The two lowest ⁴Pᵉ levels of Si¹¹⁺, by Lehmann's method

Si¹¹⁺ has three electrons around a clamped point nucleus of charge Z = 14. In the continuum, H = Σᵢ(pᵢ²/2 − 14/rᵢ) + Σᵢ<ⱼ 1/rᵢⱼ hartree. The sector ⁴Pᵉ has spin 3/2, L = 1 and even parity, with multiplets at E₁ ≤ E₂ ≤ …. Enclose E₁ and E₂.

Bounds and ranges are rounded outwards (lower ends down, upper ends up), with c and η rounded up. Gaps and the last table's ranges come from the printed numbers.

For a large nuclear charge Z, first-order perturbation theory gives:
order as Z → ∞ | configuration | energy | at Z = 14
1 | 1s2p² | −(3/4)Z² + 0.6155Z | −138.38
2 | 1s2p3p | −(49/72)Z² + 0.4264Z | −127.42
3 | 1s2p4p | −(21/32)Z² + 0.3413Z | −123.85

Lehmann's method needs a proved count of the ⁴Pᵉ levels below some ρ. Bazley's inequality 1/r₁₂ ≥ P(P r₁₂ P)⁻¹P gives solvable Hamiltonians below H, where P projects on pairs from a set of hydrogenic and compact Slater-type orbitals. All omitted orbitals of each l are lowered to the first of them (marked ≥) and feel no repulsion, so the lowest state that uses one is infinitely degenerate, and caps every bound.
orbitals | states | cap (core + omitted orbitals) | E₁ ≥ | E₂ ≥ | E₃ ≥
no repulsion | – | – | −147 | −133.389 | −128.625
1s, 2p–4p | 6 | ³P° + ≥5p at −123.693 | −139.551 | −128.294 | −124.580
1s, 2p–5p + 5 compact | 103 | ³P° + ≥6p at −122.172 | −138.800 | −127.762 | −124.112
1s, 2p–5p, 3d + 25 compact | 2632 | ³P° + ≥6p at −122.143 | −138.714 | −127.664 | −124.029
1s, 2p–8p, 3d–4d + 25 compact | 4029 | ³P° + ≥9p at −120.630 | −138.714 | −127.664 | −124.026

From above, 450 Gaussians exp(−Σ aᵢⱼ rᵢ·rⱼ) times one component of u × v, with u and v linear in the rᵢ, projected on ⁴Pᵉ, give E₁ ≤ −138.699598 and E₂ ≤ −127.655154. E₁ and E₂ are at least 11 apart; E₂ and E₃ are at least 3.6 apart. So exactly two levels lie below ρ = −124.026.

If (H − x)(H − ρ)/(H + c) is negative on a j-dimensional trial space, with H + c > 0, at least j levels lie between x and ρ. For normalized Ritz vectors ψᵢ with values Uᵢ, the inverse is needed only on Rᵢ = (H − Uᵢ)ψᵢ, and only from above (Goerisch). Split H into kinetic and potential energy, T + V. In this sector H ≥ −138.714, so a dilation gives 0.75T + V ≥ −138.714/0.75. Hence H + c ≥ 0.25(T + 40) for c = 195 ≥ 0.25 × 40 + 138.714/0.75. Heat kernels then give a matrix η ≥ ⟨Rᵢ,(T + 40)⁻¹Rⱼ⟩. As (ρ + c)/0.25 ≤ 284, level i loses about 284ηᵢᵢ/(ρ − Uᵢ) while that is well below the spacings. Otherwise a higher vector's loss can drag down the levels beneath it. The proved bounds solve the whole 2×2 problem, in ball arithmetic.
10 Gaussians (0.5 s):
  U₁ = −138.124, ‖R₁‖² = 5230, η₁₁ = 0.415, proved E₁ ≥ −159.6
  U₂ = −126.848, ‖R₂‖² = 5380, η₂₂ = 0.623, proved E₂ ≥ −145.3
30 Gaussians (1.9 s):
  U₁ = −138.676, ‖R₁‖² = 1850, loss ≈ 284 × 0.0205/14.7 = 0.40, proved E₁ ≥ −139.073
  U₂ = −127.618, ‖R₂‖² = 2010, loss ≈ 284 × 0.0285/3.59 = 2.3, proved E₂ ≥ −129.80
80 Gaussians (5.0 s):
  U₁ = −138.6988, ‖R₁‖² = 418, loss ≈ 284 × 7.77×10⁻⁴/14.7 = 0.015, proved E₁ ≥ −138.7139
  U₂ = −127.6539, ‖R₂‖² = 448, loss ≈ 284 × 0.00118/3.63 = 0.092, proved E₂ ≥ −127.7457
200 Gaussians (20 s):
  U₁ = −138.699581, ‖R₁‖² = 115, loss ≈ 284 × 2.46×10⁻⁵/14.7 = 4.8×10⁻⁴, proved E₁ ≥ −138.700057
  U₂ = −127.65512, ‖R₂‖² = 119, loss ≈ 284 × 3.98×10⁻⁵/3.63 = 0.0031, proved E₂ ≥ −127.65824
450 Gaussians (74 s):
  U₁ = −138.699598, ‖R₁‖² = 38.2, loss ≈ 284 × 5.89×10⁻⁶/14.7 = 1.1×10⁻⁴, proved E₁ ≥ −138.699713
  U₂ = −127.655154, ‖R₂‖² = 41.6, loss ≈ 284 × 1.07×10⁻⁵/3.63 = 8.4×10⁻⁴, proved E₂ ≥ −127.655988

Lower bounds with 450 Gaussians, and gaps relative to binding energies of about 19.3 and 8.24:
method | E₁ | E₂
comparison Hamiltonian | −138.714 (0.075%) | −127.664 (0.11%)
Lehmann without the weight 1/(H + c) | −141.31 (14%) | −139.2 (140%)
one vector, ρ = the next comparison level | −138.699742 (0.00075%) | −127.655988 (0.010%)
one vector, ρ = the bound just proved for the level above | −138.699742 (0.00075%) | −127.655988 (0.010%)
both vectors together | −138.699713 (0.00060%) | −127.655988 (0.010%)
For E₁, moving ρ from −127.664 to −124.026 by including the higher vector narrows the gap by a factor of 1.3.

A core with L = 0 and even parity can't couple with a free electron to Pᵉ. The ⁴Pᵉ continuum starts at the lowest ³P° level of Si¹²⁺, which a separate calculation puts in [−119.41415, −119.41404]. The best enclosures follow, with each binding energy also written as 72/ν². The last two columns are the trial states', and uncertified.
i | Eᵢ | Eᵢ − E₁ | binding | ν | ⟨Σrᵢ⟩ | repulsion
1 | [−138.699713, −138.699598] | 0 | [19.28544, 19.28568] | [1.932185, 1.932198] | 0.887 | 7.978
2 | [−127.655988, −127.655154] | [11.04361, 11.04456] | [8.24100, 8.24195] | [2.95563, 2.95581] | 1.50 | 5.494